A renormalized lower bound for the cluster–Ising chain

Each site n ∈ ℤ has a spin ½, with Pauli matrices Xₙ, Yₙ, Zₙ, and

H = Σₙ [−XₙZₙ₊₁Xₙ₊₂ + 0.75 YₙYₙ₊₁].

Bound the ground-state energy per site, e, by consistent marginals that a matrix-product tensor compresses.

Bounds are rounded outwards (lower ones down, upper ones up). Gaps come from the printed numbers.

Turning every second spin by π about z makes the summand −XₙZₙ₊₁Xₙ₊₂ − 0.75 YₙYₙ₊₁, and all below is in that frame. Take the matrix-product state with A(↑) = [[6, 1], [−1, −2]] and A(↓) = [[−4, 4], [−4, −3]]. On the entries 11, 12, 22 of a symmetric M, its transfer map M → ΣAMAᵀ is [[52, −20, 17], [10, −17, −14], [17, 28, 13]], with leading eigenvalue 57.91. Contracting with the left and right fixed points [[0.707, −0.040], [−0.040, 0.293]] and [[0.707, 0.040], [0.040, 0.293]] (shown rounded) gives ⟨XₙZₙ₊₁Xₙ₊₂⟩ = 0.77311 and ⟨YₙYₙ₊₁⟩ = 0.38425, so e ≤ −1.0612. Bond dimension χ = 48 gives e ≤ −1.1464. The best product state found has −0.7500, which puts the correlation energy at about 0.3964. Gaps to −1.1464, in brackets below, are fractions of that.

Minimizing the energy over density matrices of a window whose left and right marginals agree gives e ≥ −1.75001 on 3 sites (152%), −1.25001 on 4 (26%), −1.25001 on 5 (26%), −1.25001 on 6 (26%), −1.185 on 7 (9.7%) and −1.185 on 8 (9.7%), the last in 13 s.

Beyond six sites, keep only ω = (1⊗W⊗1)ρ(1⊗W⊗1)ᵀ, of side 4χ², where W sends the inner spins to the product of their matrices: ↑↑ → [[35, 4], [−4, 3]], ↑↓ → [[−28, 21], [12, 2]], ↓↑ → [[−28, −12], [−21, 2]], ↓↓ → [[0, −28], [28, −7]], and so on. If R and L multiply in one more spin's matrix on the right and on the left, the next length's ω′ ⪰ 0 has tr_right ω′ = (1⊗R)ω(1⊗R)ᵀ and tr_left ω′ = (L⊗1)ω(L⊗1)ᵀ. The state is also averaged over the rotation by π about z, which the six-site ρ must respect. The true state meets all these conditions whatever the tensor, so each entry below is a lower bound on e. A column ends when it stalls, closes the gap or grows costly.

sites | side of ρ | the tensor above | a χ = 3 tensor with energy −1.106 | a χ = 4 tensor with energy −1.1406
8 | 256 | −1.187 (10%), 0.1 s | −1.185 (9.7%), 0.3 s | −1.185 (9.7%), 2 s
12 | 4096 | −1.183 (9.2%), 0.2 s | −1.169 (5.7%), 1 s | −1.165 (4.7%), 11 s
16 | 65536 | −1.182 (9.0%), 0.3 s | −1.164 (4.4%), 2 s | −1.1531 (1.7%), 23 s
24 | 2²⁴ | not run | −1.163 (4.2%), 3 s | −1.1510 (1.2%), 37 s
32 | 2³² | not run | −1.163 (4.2%), 5 s | not run

Compression leaves a gap of 0.0046 at best in this table, 8.4 times smaller than the 0.0386 of eight full sites. A random χ = 2 tensor gives −1.198 (13%) on 12 sites. Altogether −1.1510 ≤ e ≤ −1.1464. The lower bound comes from the table's entry for 24 sites and χ = 4, and the upper from the state with χ = 48, by separate certificates that are not printed.

uncertified mean, in the turned frame | optimum on 24 sites, χ = 4 | a trial state of large χ
XₙZₙ₊₁Xₙ₊₂ | 0.8252 | 0.8394
YₙYₙ₊₁ | 0.4343 | 0.4095